27 particles with the Coulomb repulsion 1/r in a periodic 2D cell

27 identical classical particles lie in a periodic cell of area 27, which is a 1 : 3 rectangle. They and their images interact by v(r) = 1/r, in a uniform neutralizing background. Enclose e₀, the least value of the energy per particle e.

Bounds, including those on the frustration, are rounded outwards (lower ones down, upper ones up). Gaps come from the printed bounds.

The edges are 3, 9, and the wave exp(2πik·x) with indices (n₁ n₂) has k² = q/81, where q = 9n₁² + n₂². Take Ewald's split v = s + w with s = erfc(√π r)/r, and let a hat denote the Fourier transform. Then e = b + ½ Σ s(r) + ½ Σ m ŵ(k). The first sum is over a particle's partners and images, averaged over particles, and the second over k ≠ 0, with m = |Σ exp(2πik·x)|²/729. The constant is b = [−ŝ(0) − w(0)]/2 = −2. Both sums are nonnegative, and a particle's own images give 1.83×10⁻¹⁴, so e₀ ≥ −2.0000.

A Bravais lattice fits if its reciprocal basis has integer indices with determinant ±27. The best found are:
basis | q | first three r (partners) | ½ Σ s | ½ Σ m ŵ | e, at most
(2 −7) (3 3) | 85, 90 | 1.024 (2), 1.054 (2), 1.16 (2) | 0.0210 | 0.0210 | −1.9580
(0 9) (3 4) | 81, 97 | 1 (2), 1.094 (2), 1.144 (2) | 0.0214 | 0.0214 | −1.9572
(3 0) (1 9) | 81, 90 | 1 (2), 1.054 (2), 1.202 (2) | 0.0222 | 0.0222 | −1.9556
(0 9) (3 2) | 81, 85 | 1 (2), 1.024 (2), 1.267 (2) | 0.02341 | 0.02341 | −1.9531
None of 304 numerical descents beats the first.

Following Delsarte and Yudin, move a function g(x) = Σ g_k cos(2πk·x)/27 from the first sum to the second. Both stay nonnegative if g lies below s summed over images and g_k ≥ −ŵ(k), and the bound rises by [g₀ − g(0)]/2. Linear programs find g, and Taylor bounds on boxes prove the inequality. Gaps are relative to the 0.0420 between b and the upper bound. Unused waves have g_k = 0, so their ½ Σ m ŵ is dropped, which is listed for the best trial on the same scale. The relaxed (dual) optimum can give an unused wave an impossible m ≤ −0.002, and the first with k² < 5.5 is named.
q up to | waves | lower bound | gap | dropped | violated | seconds
25 | 28 | −1.9931 | 84% | 50% | m(1 5) = −0.50 | 0.2
52 | 58 | −1.9833 | 60% | 50% | m(1 7) = −0.26 | 0.3
90 | 100 | −1.9743 | 39% | 7.5% | m(2 9) = −0.094 | 0.6
181 | 198 | −1.9600 | 4.8% | under 0.1% | m(4 7) = −0.054 | 0.8
265 | 286 | −1.9595 | 3.6% | under 0.1% | m(5 8) = −0.046 | 1.5
405 | 428 | −1.9594 | 3.3% | under 0.1% | m(1 20) = −0.0047 | 2.3
So −1.9594 ≤ e₀ ≤ −1.9580.

Some waves of the best certificate, with m averaged over those related by symmetry (uncertified; 0 means zero within the solvers' tolerance):
indices | number | q | k | ŵ | ŵ + g_k | m, relaxed | m, trial
(0 1) | 2 | 1 | 0.111 | 7.03 | 7.08 | 0 | 0
(0 2) | 2 | 4 | 0.222 | 2.60 | 2.64 | 0 | 0
(0 3) | 2 | 9 | 0.333 | 1.21 | 1.24 | 0 | 0
(0 8) | 2 | 64 | 0.889 | 0.0291 | 0.00964 | 0 | 0
(2 6) | 4 | 72 | 0.943 | 0.0192 | 0.0035 | 0 | 0
(1 8) | 4 | 73 | 0.949 | 0.0183 | 0.0040 | 0 | 0
(0 9) | 2 | 81 | 1.000 | 0.0122 | 0 | 0.086 | 0
(3 0) | 2 | 81 | 1.000 | 0.0122 | 3.3×10⁻⁵ | 0 | 0
(3 1) | 4 | 82 | 1.006 | 0.0116 | 0 | 0.17 | 0
(2 7) | 4 | 85 | 1.024 | 0.00999 | 0 | 0.057 | 0.50
(3 2) | 4 | 85 | 1.024 | 0.00999 | 0 | 0.021 | 0
(1 9) | 4 | 90 | 1.054 | 0.00781 | 0 | 0.25 | 0
(3 3) | 4 | 90 | 1.054 | 0.00781 | 0 | 0.15 | 0.50
(3 4) | 4 | 97 | 1.094 | 0.00556 | 0 | 0.12 | 0
(0 10) | 2 | 100 | 1.111 | 0.00482 | 0 | 0.32 | 0
(2 8) | 4 | 100 | 1.111 | 0.00482 | 0 | 0.35 | 0
(3 5) | 4 | 106 | 1.144 | 0.00362 | 0 | 0.21 | 0
(1 10) | 4 | 109 | 1.160 | 0.00314 | 0.00020 | 0 | 0.50
(2 9) | 4 | 117 | 1.202 | 0.00216 | 0.00040 | 0 | 0
(3 6) | 4 | 117 | 1.202 | 0.00216 | 0.00012 | 0 | 0
Over all waves, and from unrounded values, the trial's ½ Σ (ŵ + g_k) m is 17% of the gap, with 16% from (1 10), and its pairs' s − g is the rest.

The infinite triangular crystal has e = −1.96052. This cell provably frustrates it, by between 0.0011 and 0.0026 per particle.